# Ruling out fractional charges with products of consecutive integers: 8 electrons in 7 orbitals of vinyl acetate

Vinyl acetate (C₄H₆O₂, SMILES C=COC(C)=O, with its heavy atoms numbered from the left). Bond lengths in Å: C1–C2 1.32; C2–O3 1.37; C4–O6 1.20. We keep 8 electrons in 7 atom-centred combinations of RHF/6-31G orbitals, and freeze the other 38. They are 1 = sp(C2→O3), 2 = sp(O3→C2), 3 = p(O3), 4 = p(C4), 5 = p(O6), 6 = p(C1), 7 = p(C2). Only h_pp and the Coulomb integrals (pp|qq) are kept, with the mean field of the other repulsion integrals included in h.

H = Σ h_pq E_pq + ½ Σ (pq|rs) (E_pq E_rs − δ_qr E_ps), where E_pq = a†_p↑ a_q↑ + a†_p↓ a_q↓. It is defined by these rounded integrals, in millihartree, with h_pq = h_qp and (pq|rs) = (qp|rs) = (rs|pq). Any others are zero.
h11 = −3141, h22 = −4215, h33 = −3705, h44 = −2399, h55 = −2326, h66 = −1934, h77 = −2732
(11|11) = 775, (11|22) = 546, (11|33) = 426, (11|44) = 241, (11|55) = 203, (11|66) = 318, (11|77) = 610, (22|22) = 1070, (22|33) = 803, (22|44) = 329, (22|55) = 226, (22|66) = 235, (22|77) = 397, (33|33) = 814, (33|44) = 344, (33|55) = 224, (33|66) = 213, (33|77) = 336, (44|44) = 654, (44|55) = 371, (44|66) = 143, (44|77) = 212, (55|55) = 810, (55|66) = 129, (55|77) = 190, (66|66) = 607, (66|77) = 333, (77|77) = 633

Proved bounds with decimals are rounded down, and the gaps between bounds come from the printed numbers. Means, estimates and other approximate numbers below are rounded one at a time, so a list of them can miss its exact total in the last digit, and one that shows as zero may just be small. The bounds and gains that are used to compare choices come from unrounded coefficients, so a proof with rounded ones can differ from them. Choices that are combined are tuned again together, so their gains do not simply add.

With no hopping, H depends only on the occupations n_p, which are 0, 1 or 2 and add up to 8:
H = Σ h_pp n_p + ½ Σ (pp|pp) n_p (n_p − 1) + Σ_{p<q} (pp|qq) n_p n_q.
Its lowest value E belongs to the best way of assigning whole electrons to the atoms' orbitals. Finding that is hard in general, and a lower bound that is to stay tight as a real molecule's bonds are pulled apart has to solve a problem of this type. The aim is to prove which assignment is best without listing them all.

## Letting the occupations be any real numbers

Eliminate n7 with the total, and complete the square in each of the others. The weights are all positive, and the constant that is left gives E ≥ −14360.0. All the squares vanish when every orbital has the same potential, as in electronegativity equalization, which happens at
n ≈ (0.40, 1.96, 1.33, 0.77, 1.45, 0.97, 1.11).

## A good assignment

Rounding these so as to keep their total gives the occupations 0211211, with the energy −14131. Now try moving one electron at a time.
From 0211211, the best moves change the energy by 11 for 4 → 1, −101 for 5 → 1, −18 for 5 → 3 and −84 for 5 → 7. Take 5 → 1.
From 1211111, the best moves change the energy by 83 for 1 → 3, 101 for 1 → 5, 17 for 1 → 7 and 64 for 2 → 3. None of them lowers it, so E ≤ −14232.

## Using that they are integers

Any sum q of occupations, with signs, is an integer, so (q − k)(q − k − 1) ≥ 0 for every integer k. Products of any two of the n_p and 2 − n_p are nonnegative too. We may subtract positive multiples of these from H, so long as its quadratic part stays positive, and complete the squares again. A product can help only if it is negative where the bound is now reached. And if the proof is to be exact, the product must be zero for the best assignment.

So in each round we use the unrounded occupations to evaluate (q − k)(q − k − 1) for every short sum q, with the k that makes it lowest, and every product of two of the n_p and 2 − n_p. Each table below has up to ten of the negative ones, picked to favour those that are short, strongly negative, and zero for our assignment. Rounding their tuned multiples can make the quadratic part negative, so we try five choices of safety margin and number of decimals, and keep the first whose bound rounds up to the highest integer.

## Round 1

With sums of up to four occupations, there are 560 products to choose from.

| product | its value there | gain, if it alone is added (computed) |
| --- | --- | --- |
| (n3 − 1)(n3 − 2) | −0.22 | 11 |
| (n5 − 1)(n5 − 2) | −0.25 | 65 |
| n1 (n1 − 1) | −0.24 | 13 |
| n4 (n4 − 1) | −0.18 | 12 |
| (n1 + n6 − 1)(n1 + n6 − 2) | −0.23 | 8 |
| (n1 + n7 − 1)(n1 + n7 − 2) | −0.25 | 42 |
| (n2 + n5 − 3)(n2 + n5 − 4) | −0.24 | 15 |
| (n3 + n7 − 2)(n3 + n7 − 3) | −0.25 | 9 |
| (n5 + n6 − 2)(n5 + n6 − 3) | −0.24 | 28 |
| (n5 + n7 − 2)(n5 + n7 − 3) | −0.25 | 11 |

Each of these is zero for 1211111.

Tuning all the multiples together, and leaving out those that add little, subtract
62(n3 − 1)(n3 − 2) + 262(n5 − 1)(n5 − 2) + 50 n1 (n1 − 1) + 143(n1 + n7 − 1)(n1 + n7 − 2) + 16(n3 + n7 − 2)(n3 + n7 − 3) + 13(n5 + n7 − 2)(n5 + n7 − 3)
Completing the squares exactly then gives E ≥ −14235.6.

## Round 2

With the best multiples the quadratic part becomes flat in some directions, so the bound is now reached on a whole line or plane, and what matters is a product's mean over a distribution there. The distribution that the products so far can't rule out has means and variances of about
(0.62, 2.06, 1.01, 1.05, 1.01, 0.88, 1.37) and (0.24, 0.00, 0.01, 0.01, 0.01, 0.00, 0.15).

| product | its mean there | gain, if it alone is added (computed) |
| --- | --- | --- |
| (n2 − 2)(n2 − 3) | −0.06 | 0 |
| (n7 − 1)(n7 − 2) | −0.08 | 0 |
| n6 (n6 − 1) | −0.11 | 1 |
| (n2 − n6 − 1)(n2 − n6 − 2) | −0.15 | 1 |
| (n3 − n7 + 1)(n3 − n7) | −0.14 | 0 |
| (n4 + n7 − 2)(n4 + n7 − 3) | −0.15 | 1 |
| (n4 − n6)(n4 − n6 − 1) | −0.14 | 1 |
| (n5 − n7 + 1)(n5 − n7) | −0.14 | 0 |
| (n3 + n5 − n7)(n3 + n5 − n7 − 1) | −0.19 | 0 |
| (n4 + n7 − n5 − 1)(n4 + n7 − n5 − 2) | −0.20 | 1 |

Each of these is zero for 1211111.

Tuning all the multiples together, and leaving out those that add little, subtract in all
70.4(n3 − 1)(n3 − 2) + 271(n5 − 1)(n5 − 2) + 56.8 n1 (n1 − 1) + 139.6(n1 + n7 − 1)(n1 + n7 − 2) + 11.2(n3 + n7 − 2)(n3 + n7 − 3) + 10.8 n6 (n6 − 1) + 15.8(n2 − n6 − 1)(n2 − n6 − 2) + 9.4(n4 + n7 − 2)(n4 + n7 − 3)
Completing the squares exactly then gives E ≥ −14233.3.

## Round 3

With the best multiples the quadratic part becomes flat in some directions, so the bound is now reached on a whole line or plane, and what matters is a product's mean over a distribution there. The distribution that the products so far can't rule out has means and variances of about
(0.87, 2.01, 1.02, 1.04, 1.04, 0.99, 1.03) and (0.11, 0.05, 0.02, 0.01, 0.04, 0.01, 0.04).

| product | its mean there | gain, if it alone is added (computed) |
| --- | --- | --- |
| (n4 − 1)(n4 − 2) | −0.03 | 0 |
| (n1 + n2 − 2)(n1 + n2 − 3) | −0.08 | 1 |
| (n1 − n3 + 1)(n1 − n3) | −0.08 | 0 |
| (n1 + n2 + n6 − 3)(n1 + n2 + n6 − 4) | −0.09 | 1 |
| (n1 + n2 − n3 − 1)(n1 + n2 − n3 − 2) | −0.11 | 0 |
| (n1 + n2 − n4 − 1)(n1 + n2 − n4 − 2) | −0.10 | 1 |
| (n1 + n6 − n3)(n1 + n6 − n3 − 1) | −0.10 | 0 |
| (n1 − n3 − n4 + 2)(n1 − n3 − n4 + 1) | −0.11 | 0 |
| (n3 + n4 + n5 − 3)(n3 + n4 + n5 − 4) | −0.09 | 1 |
| (n1 + n2 − n3 − n5)(n1 + n2 − n3 − n5 − 1) | −0.13 | 0 |

Each of these is zero for 1211111.

Tuning all the multiples together, and leaving out those that add little, subtract in all
58(n3 − 1)(n3 − 2) + 261(n5 − 1)(n5 − 2) + 50 n1 (n1 − 1) + 139(n1 + n7 − 1)(n1 + n7 − 2) + 21(n2 − n6 − 1)(n2 − n6 − 2) + 10(n4 + n7 − 2)(n4 + n7 − 3) + 18(n1 + n2 + n6 − 3)(n1 + n2 + n6 − 4) + 18(n3 + n4 + n5 − 3)(n3 + n4 + n5 − 4)
Completing the squares exactly then gives E ≥ −14232.4.

## Result

Every assignment has an integer energy, so the bound can be rounded up. That proves that E = −14232 exactly for this Hamiltonian, and that no assignment is better than 1211111. Letting the occupations be any real numbers made the first bound too low by about 128 millihartree.

# The same method for 8 electrons in 7 orbitals of vinyl acetate with its C2–O3 bond stretched to 1.65 Å

Vinyl acetate (C₄H₆O₂, SMILES C=COC(C)=O, with its heavy atoms numbered from the left), with its C2–O3 bond stretched from 1.38 to 1.65 Å. Bond lengths in Å: C1–C2 1.32; C4–O6 1.20. We keep 8 electrons in 7 atom-centred combinations of RHF/6-31G orbitals, and freeze the other 38. They are 1 = sp(C2→O3), 2 = sp(O3→C2), 3 = p(O3), 4 = p(C4), 5 = p(O6), 6 = p(C1), 7 = p(C2). Only h_pp and the Coulomb integrals (pp|qq) are kept, with the mean field of the other repulsion integrals included in h.

H = Σ h_pq E_pq + ½ Σ (pq|rs) (E_pq E_rs − δ_qr E_ps), where E_pq = a†_p↑ a_q↑ + a†_p↓ a_q↓. It is defined by these rounded integrals, in millihartree, with h_pq = h_qp and (pq|rs) = (qp|rs) = (rs|pq). Any others are zero.
h11 = −2894, h22 = −3924, h33 = −3542, h44 = −2358, h55 = −2303, h66 = −1859, h77 = −2531
(11|11) = 714, (11|22) = 456, (11|33) = 369, (11|44) = 223, (11|55) = 195, (11|66) = 314, (11|77) = 583, (22|22) = 959, (22|33) = 759, (22|44) = 329, (22|55) = 228, (22|66) = 213, (22|77) = 342, (33|33) = 800, (33|44) = 343, (33|55) = 224, (33|66) = 195, (33|77) = 293, (44|44) = 654, (44|55) = 372, (44|66) = 136, (44|77) = 195, (55|55) = 810, (55|66) = 124, (55|77) = 180, (66|66) = 612, (66|77) = 331, (77|77) = 626

With no hopping, H depends only on the occupations n_p, which are 0, 1 or 2 and add up to 8:
H = Σ h_pp n_p + ½ Σ (pp|pp) n_p (n_p − 1) + Σ_{p<q} (pp|qq) n_p n_q.
Its lowest value E belongs to the best way of assigning whole electrons to the atoms' orbitals.

## Letting the occupations be any real numbers

Eliminate n7 with the total, and complete the square in each of the others. The weights are all positive, and the constant that is left gives E ≥ −13749.4. All the squares vanish when every orbital has the same potential, as in electronegativity equalization, which happens at
n ≈ (0.70, 2.00, 1.30, 0.73, 1.44, 0.97, 0.86).

## A good assignment

Rounding these so as to keep their total gives the occupations 1211111, with the energy −13645. Now try moving one electron at a time.
From 1211111, the best moves change the energy by 76 for 1 → 7, 79 for 2 → 3, 117 for 4 → 5 and 98 for 7 → 1. None of them lowers it, so E ≤ −13645.

## Round 1

With sums of up to four occupations, there are 560 products to choose from.

| product | its value there | gain, if it alone is added (computed) |
| --- | --- | --- |
| (n3 − 1)(n3 − 2) | −0.21 | 9 |
| (n5 − 1)(n5 − 2) | −0.25 | 61 |
| n1 (n1 − 1) | −0.21 | 7 |
| n4 (n4 − 1) | −0.20 | 15 |
| n7 (n7 − 1) | −0.12 | 1 |
| (n1 + n4 − 1)(n1 + n4 − 2) | −0.25 | 10 |
| (n1 + n7 − 1)(n1 + n7 − 2) | −0.25 | 36 |
| (n2 + n5 − 3)(n2 + n5 − 4) | −0.25 | 15 |
| (n4 + n7 − 1)(n4 + n7 − 2) | −0.24 | 9 |
| (n5 + n6 − 2)(n5 + n6 − 3) | −0.24 | 26 |

Each of these is zero for 1211111.

Tuning all the multiples together, and leaving out those that add little, subtract
71(n3 − 1)(n3 − 2) + 240(n5 − 1)(n5 − 2) + 23 n1 (n1 − 1) + 120(n1 + n7 − 1)(n1 + n7 − 2) + 19(n2 + n5 − 3)(n2 + n5 − 4)
Completing the squares exactly then gives E ≥ −13651.1.

## Round 2

With the best multiples the quadratic part becomes flat in some directions, so the bound is now reached on a whole line or plane, and what matters is a product's mean over a distribution there. The distribution that the products so far can't rule out has means and variances of about
(1.00, 2.06, 1.03, 1.01, 1.01, 0.89, 1.00) and (0.00, 0.03, 0.03, 0.00, 0.01, 0.00, 0.00).

| product | its mean there | gain, if it alone is added (computed) |
| --- | --- | --- |
| n6 (n6 − 1) | −0.10 | 4 |
| (n1 + n6 − 1)(n1 + n6 − 2) | −0.10 | 3 |
| (n2 + n3 − 3)(n2 + n3 − 4) | −0.09 | 3 |
| (n2 − n6 − 1)(n2 − n6 − 2) | −0.13 | 3 |
| (n4 + n6 − 1)(n4 + n6 − 2) | −0.09 | 3 |
| (n4 − n6)(n4 − n6 − 1) | −0.11 | 2 |
| (n5 − n6)(n5 − n6 − 1) | −0.10 | 5 |
| (n6 + n7 − 1)(n6 + n7 − 2) | −0.10 | 2 |
| (n6 − n7 + 1)(n6 − n7) | −0.10 | 1 |
| (n2 + n3 − n6 − 2)(n2 + n3 − n6 − 3) | −0.17 | 6 |

Each of these is zero for 1211111.

Tuning all the multiples together, and leaving out those that add little, subtract in all
41(n3 − 1)(n3 − 2) + 176(n5 − 1)(n5 − 2) + 21 n1 (n1 − 1) + 142(n1 + n7 − 1)(n1 + n7 − 2) + 55(n2 + n3 − 3)(n2 + n3 − 4) + 67(n5 − n6)(n5 − n6 − 1) + 10(n6 + n7 − 1)(n6 + n7 − 2)
Completing the squares exactly then gives E ≥ −13645.2.

## Result

Every assignment has an integer energy, so the bound can be rounded up. That proves that E = −13645 exactly for this Hamiltonian, and that no assignment is better than 1211111. Letting the occupations be any real numbers made the first bound too low by about 104 millihartree.

# The same method for 8 electrons in 7 orbitals of vinyl acetate with its C2–O3 bond stretched to 2.90 Å

Vinyl acetate (C₄H₆O₂, SMILES C=COC(C)=O, with its heavy atoms numbered from the left), with its C2–O3 bond stretched from 1.38 to 2.90 Å. Bond lengths in Å: C1–C2 1.32; C4–O6 1.20. We keep 8 electrons in 7 atom-centred combinations of RHF/6-31G orbitals, and freeze the other 38. They are 1 = p(C2→O3), 2 = p(O3→C2), 3 = pz(O3), 4 = pz(C4), 5 = pz(O6), 6 = pz(C1), 7 = pz(C2). Only h_pp and the Coulomb integrals (pp|qq) are kept, with the mean field of the other repulsion integrals included in h.

H = Σ h_pq E_pq + ½ Σ (pq|rs) (E_pq E_rs − δ_qr E_ps), where E_pq = a†_p↑ a_q↑ + a†_p↓ a_q↓. It is defined by these rounded integrals, in millihartree, with h_pq = h_qp and (pq|rs) = (qp|rs) = (rs|pq). Any others are zero.
h11 = −2112, h22 = −3200, h33 = −3171, h44 = −2227, h55 = −2205, h66 = −1619, h77 = −1978
(11|11) = 604, (11|22) = 233, (11|33) = 209, (11|44) = 156, (11|55) = 152, (11|66) = 319, (11|77) = 543, (22|22) = 741, (22|33) = 677, (22|44) = 330, (22|55) = 231, (22|66) = 148, (22|77) = 197, (33|33) = 785, (33|44) = 342, (33|55) = 224, (33|66) = 137, (33|77) = 178, (44|44) = 653, (44|55) = 371, (44|66) = 107, (44|77) = 138, (55|55) = 805, (55|66) = 104, (55|77) = 139, (66|66) = 620, (66|77) = 330, (77|77) = 626

With no hopping, H depends only on the occupations n_p, which are 0, 1 or 2 and add up to 8:
H = Σ h_pp n_p + ½ Σ (pp|pp) n_p (n_p − 1) + Σ_{p<q} (pp|qq) n_p n_q.
Its lowest value E belongs to the best way of assigning whole electrons to the atoms' orbitals.

## Letting the occupations be any real numbers

Eliminate n7 with the total, and complete the square in each of the others. The weights are all positive, and the constant that is left gives E ≥ −12018.2. All the squares vanish when every orbital has the same potential, as in electronegativity equalization, which happens at
n ≈ (0.84, 1.90, 1.49, 0.66, 1.41, 0.94, 0.76).

## A good assignment

Rounding these so as to keep their total gives the occupations 1211111, with the energy −11890. Now try moving one electron at a time.
From 1211111, the best moves change the energy by 116 for 1 → 3, 94 for 1 → 7, 24 for 2 → 3 and 50 for 7 → 1. None of them lowers it, so E ≤ −11890.

## Round 1

With sums of up to four occupations, there are 560 products to choose from.

| product | its value there | gain, if it alone is added (computed) |
| --- | --- | --- |
| (n3 − 1)(n3 − 2) | −0.25 | 20 |
| (n5 − 1)(n5 − 2) | −0.24 | 51 |
| n1 (n1 − 1) | −0.14 | 2 |
| n4 (n4 − 1) | −0.22 | 24 |
| n7 (n7 − 1) | −0.18 | 4 |
| (n1 + n4 − 1)(n1 + n4 − 2) | −0.25 | 12 |
| (n1 + n7 − 1)(n1 + n7 − 2) | −0.24 | 33 |
| (n2 + n4 − 2)(n2 + n4 − 3) | −0.25 | 11 |
| (n3 + n6 − 2)(n3 + n6 − 3) | −0.25 | 12 |
| (n4 + n7 − 1)(n4 + n7 − 2) | −0.24 | 9 |

Each of these is zero for 1211111.

Tuning all the multiples together, and leaving out those that add little, subtract
80(n3 − 1)(n3 − 2) + 227(n5 − 1)(n5 − 2) + 139(n1 + n7 − 1)(n1 + n7 − 2)
Completing the squares exactly then gives E ≥ −11924.0.

## Round 2

With the best multiples, the squares now vanish at n ≈ (1.07, 2.30, 1.00, 0.91, 1.00, 0.80, 0.93).

| product | its value there | gain, if it alone is added (computed) |
| --- | --- | --- |
| (n2 − 2)(n2 − 3) | −0.21 | 0 |
| n2 (2 − n2) | −0.69 | 1 |
| n6 (n6 − 1) | −0.16 | 10 |
| (n1 + n2 − 3)(n1 + n2 − 4) | −0.23 | 0 |
| (n2 + n3 − 3)(n2 + n3 − 4) | −0.21 | 27 |
| (n2 + n5 − 3)(n2 + n5 − 4) | −0.21 | 0 |
| (n2 − n4 − 1)(n2 − n4 − 2) | −0.24 | 0 |
| (n2 − n6 − 1)(n2 − n6 − 2) | −0.25 | 1 |
| (n2 − n7 − 1)(n2 − n7 − 2) | −0.23 | 0 |
| (n4 + n6 − 1)(n4 + n6 − 2) | −0.21 | 10 |

Each of these is zero for 1211111.

Tuning all the multiples together, and leaving out those that add little, subtract in all
70(n3 − 1)(n3 − 2) + 232.3(n5 − 1)(n5 − 2) + 150.6(n1 + n7 − 1)(n1 + n7 − 2) + 86.9 n6 (n6 − 1) + 4.1(n1 + n2 − 3)(n1 + n2 − 4) + 147.4(n2 + n3 − 3)(n2 + n3 − 4) + 6.5(n2 − n7 − 1)(n2 − n7 − 2)
Completing the squares exactly then gives E ≥ −11890.9.

## Result

Every assignment has an integer energy, so the bound can be rounded up. That proves that E = −11890 exactly for this Hamiltonian, and that no assignment is better than 1211111. Letting the occupations be any real numbers made the first bound too low by about 128 millihartree.

# The same method for H₈⁻ on a triangular lattice with spacing 1.55 Å

H₈⁻, on the sites (0,2), (1,1), (1,2), (2,0), (2,2), (3,0), (3,1), (3,2) of a triangular lattice (axes at 60°) with spacing 1.55 Å. We keep all 9 electrons, in 8 atom-centred combinations of ROHF/STO-6G orbitals of the doublet. They are 1 = s(H1), 2 = s(H2), 3 = s(H3), 4 = s(H4), 5 = s(H5), 6 = s(H6), 7 = s(H7), 8 = s(H8). Only h_pp and the Coulomb integrals (pp|qq) are kept, with the mean field of the other repulsion integrals included in h.

H = Σ h_pq E_pq + ½ Σ (pq|rs) (E_pq E_rs − δ_qr E_ps), where E_pq = a†_p↑ a_q↑ + a†_p↓ a_q↓. It is defined by these rounded integrals, in units of 5 millihartree, with h_pq = h_qp and (pq|rs) = (qp|rs) = (rs|pq). Any others are zero.
h11 = −366, h22 = −427, h33 = −436, h44 = −396, h55 = −436, h66 = −396, h77 = −427, h88 = −366
(11|11) = 161, (11|22) = 66, (11|33) = 66, (11|44) = 34, (11|55) = 34, (11|66) = 25, (11|77) = 26, (11|88) = 22, (22|22) = 165, (22|33) = 66, (22|44) = 67, (22|55) = 39, (22|66) = 39, (22|77) = 34, (22|88) = 26, (33|33) = 165, (33|44) = 39, (33|55) = 67, (33|66) = 34, (33|77) = 39, (33|88) = 34, (44|44) = 162, (44|55) = 34, (44|66) = 66, (44|77) = 39, (44|88) = 25, (55|55) = 165, (55|66) = 39, (55|77) = 66, (55|88) = 66, (66|66) = 162, (66|77) = 67, (66|88) = 34, (77|77) = 165, (77|88) = 66, (88|88) = 161

With no hopping, H depends only on the occupations n_p, which are 0, 1 or 2 and add up to 9:
H = Σ h_pp n_p + ½ Σ (pp|pp) n_p (n_p − 1) + Σ_{p<q} (pp|qq) n_p n_q.
Its lowest value E belongs to the best way of assigning whole electrons to the atoms' orbitals.

## Letting the occupations be any real numbers

Eliminate n8 with the total, and complete the square in each of the others. The weights are all positive, and the constant that is left gives E ≥ −1972.35. All the squares vanish when every orbital has the same potential, as in electronegativity equalization, which happens at
n ≈ (1.21, 1.06, 1.08, 1.15, 1.08, 1.15, 1.06, 1.21).

## A good assignment

Rounding these so as to keep their total gives the occupations 21111111, with the energy −1923. Now try moving one electron at a time.
From 21111111, the best moves change the energy by 6 for 1 → 3, 2 for 1 → 4, 2 for 1 → 6 and 0 for 1 → 8. None of them lowers it, so E ≤ −1923.

## Round 1

With sums of up to four occupations, there are 968 products to choose from.

| product | its value there | gain, if it alone is added (computed) |
| --- | --- | --- |
| (n1 − 1)(n1 − 2) | −0.17 | 2.9 |
| (n4 − 1)(n4 − 2) | −0.13 | 1.4 |
| (n6 − 1)(n6 − 2) | −0.13 | 1.4 |
| (n8 − 1)(n8 − 2) | −0.17 | 2.9 |
| (n1 + n4 − 2)(n1 + n4 − 3) | −0.23 | 4.5 |
| (n1 + n6 − 2)(n1 + n6 − 3) | −0.23 | 4.4 |
| (n1 + n8 − 2)(n1 + n8 − 3) | −0.24 | 6.4 |
| (n4 + n6 − 2)(n4 + n6 − 3) | −0.21 | 4.4 |
| (n4 + n8 − 2)(n4 + n8 − 3) | −0.23 | 4.4 |
| (n6 + n8 − 2)(n6 + n8 − 3) | −0.23 | 4.5 |

Each of these is zero for 21111111.

Tuning all the multiples together, and leaving out those that add little, subtract
36(n1 − 1)(n1 − 2) + 37(n4 − 1)(n4 − 2) + 37(n6 − 1)(n6 − 2) + 36(n8 − 1)(n8 − 2)
Completing the squares exactly then gives E ≥ −1959.18.

## Round 2

With the best multiples, the squares now vanish at n ≈ (1.00, 1.28, 1.22, 1.00, 1.22, 1.00, 1.28, 1.00).

| product | its value there | gain, if it alone is added (computed) |
| --- | --- | --- |
| (n2 − 1)(n2 − 2) | −0.20 | 5.4 |
| (n3 − 1)(n3 − 2) | −0.17 | 3.1 |
| (n5 − 1)(n5 − 2) | −0.17 | 3.1 |
| (n7 − 1)(n7 − 2) | −0.20 | 5.4 |
| (n2 + n3 − 2)(n2 + n3 − 3) | −0.25 | 6.6 |
| (n2 + n5 − 2)(n2 + n5 − 3) | −0.25 | 5.9 |
| (n2 + n7 − 2)(n2 + n7 − 3) | −0.25 | 5.9 |
| (n3 + n5 − 2)(n3 + n5 − 3) | −0.25 | 7.8 |
| (n3 + n7 − 2)(n3 + n7 − 3) | −0.25 | 5.9 |
| (n5 + n7 − 2)(n5 + n7 − 3) | −0.25 | 6.6 |

Each of these is zero for 21111111.

Tuning all the multiples together, and leaving out those that add little, subtract in all
51(n1 − 1)(n1 − 2) + 38(n4 − 1)(n4 − 2) + 38(n6 − 1)(n6 − 2) + 52(n8 − 1)(n8 − 2) + 30(n2 − 1)(n2 − 2) + 24(n3 − 1)(n3 − 2) + 25(n5 − 1)(n5 − 2) + 31(n7 − 1)(n7 − 2) + 15(n3 + n5 − 2)(n3 + n5 − 3)
Completing the squares exactly then gives E ≥ −1936.93.

## Round 3

With the best multiples the quadratic part becomes flat in some directions, so the bound is now reached on a whole line or plane, and what matters is a product's mean over a distribution there. The distribution that the products so far can't rule out has means and variances of about
(1.20, 1.13, 1.02, 1.16, 1.02, 1.16, 1.13, 1.20) and (0.16, 0.11, 0.02, 0.13, 0.02, 0.13, 0.11, 0.16).

| product | its mean there | gain, if it alone is added (computed) |
| --- | --- | --- |
| (n1 + n2 − 2)(n1 + n2 − 3) | −0.21 | 1.0 |
| (n1 + n6 − 2)(n1 + n6 − 3) | −0.21 | 0.5 |
| (n1 + n8 − 2)(n1 + n8 − 3) | −0.18 | 0.4 |
| (n2 + n4 − 2)(n2 + n4 − 3) | −0.20 | 1.4 |
| (n2 + n7 − 2)(n2 + n7 − 3) | −0.19 | 0.8 |
| (n4 + n6 − 2)(n4 + n6 − 3) | −0.21 | 3.0 |
| (n4 + n8 − 2)(n4 + n8 − 3) | −0.21 | 0.5 |
| (n6 + n7 − 2)(n6 + n7 − 3) | −0.20 | 1.4 |
| (n7 + n8 − 2)(n7 + n8 − 3) | −0.21 | 1.0 |
| (n1 + n3 + n6 − 3)(n1 + n3 + n6 − 4) | −0.23 | 1.2 |

Each of these is zero for 21111111.

Tuning all the multiples together, and leaving out those that add little, subtract in all
46(n1 − 1)(n1 − 2) + 24(n4 − 1)(n4 − 2) + 24(n6 − 1)(n6 − 2) + 46(n8 − 1)(n8 − 2) + 22(n2 − 1)(n2 − 2) + 29(n3 − 1)(n3 − 2) + 29(n5 − 1)(n5 − 2) + 22(n7 − 1)(n7 − 2) + 8(n3 + n5 − 2)(n3 + n5 − 3) + 9(n1 + n2 − 2)(n1 + n2 − 3) + 16(n2 + n4 − 2)(n2 + n4 − 3) + 19(n4 + n6 − 2)(n4 + n6 − 3) + 16(n6 + n7 − 2)(n6 + n7 − 3) + 9(n7 + n8 − 2)(n7 + n8 − 3)
Completing the squares exactly then gives E ≥ −1930.51.

## Round 4

With the best multiples the quadratic part becomes flat in some directions, so the bound is now reached on a whole line or plane, and what matters is a product's mean over a distribution there. The distribution that the products so far can't rule out has means and variances of about
(1.31, 1.02, 1.10, 1.07, 1.10, 1.07, 1.02, 1.31) and (0.22, 0.02, 0.09, 0.06, 0.09, 0.06, 0.02, 0.22).

| product | its mean there | gain, if it alone is added (computed) |
| --- | --- | --- |
| (n1 + n3 − 2)(n1 + n3 − 3) | −0.21 | 1.9 |
| (n1 + n4 − 2)(n1 + n4 − 3) | −0.19 | 0.6 |
| (n5 + n8 − 2)(n5 + n8 − 3) | −0.21 | 1.9 |
| (n6 + n8 − 2)(n6 + n8 − 3) | −0.19 | 0.6 |
| (n1 + n2 + n3 − 3)(n1 + n2 + n3 − 4) | −0.21 | 2.4 |
| (n1 + n3 + n4 − 3)(n1 + n3 + n4 − 4) | −0.24 | 2.4 |
| (n1 + n3 − n7 − 1)(n1 + n3 − n7 − 2) | −0.23 | 1.1 |
| (n1 + n4 − n7 − 1)(n1 + n4 − n7 − 2) | −0.22 | 0.5 |
| (n5 + n6 + n8 − 3)(n5 + n6 + n8 − 4) | −0.24 | 2.4 |
| (n5 + n7 + n8 − 3)(n5 + n7 + n8 − 4) | −0.21 | 2.4 |

Each of these is zero for 21111111.

Tuning all the multiples together, and leaving out those that add little, subtract in all
44.9(n1 − 1)(n1 − 2) + 23.5(n4 − 1)(n4 − 2) + 24.7(n6 − 1)(n6 − 2) + 44.6(n8 − 1)(n8 − 2) + 21(n2 − 1)(n2 − 2) + 21.4(n3 − 1)(n3 − 2) + 22.4(n5 − 1)(n5 − 2) + 21.3(n7 − 1)(n7 − 2) + 15.6(n3 + n5 − 2)(n3 + n5 − 3) + 3.5(n1 + n2 − 2)(n1 + n2 − 3) + 17.8(n2 + n4 − 2)(n2 + n4 − 3) + 17.7(n4 + n6 − 2)(n4 + n6 − 3) + 16.9(n6 + n7 − 2)(n6 + n7 − 3) + 5.3(n7 + n8 − 2)(n7 + n8 − 3) + 4.9(n1 + n4 − 2)(n1 + n4 − 3) + 3.9(n6 + n8 − 2)(n6 + n8 − 3) + 16.8(n1 + n2 + n3 − 3)(n1 + n2 + n3 − 4) + 14.6(n5 + n7 + n8 − 3)(n5 + n7 + n8 − 4)
Completing the squares exactly then gives E ≥ −1923.36.

## Result

Every assignment has an integer energy, so the bound can be rounded up. That proves that E = −1923 exactly for this Hamiltonian, and that no assignment is better than 21111111. Letting the occupations be any real numbers made the first bound too low by about 247 millihartree.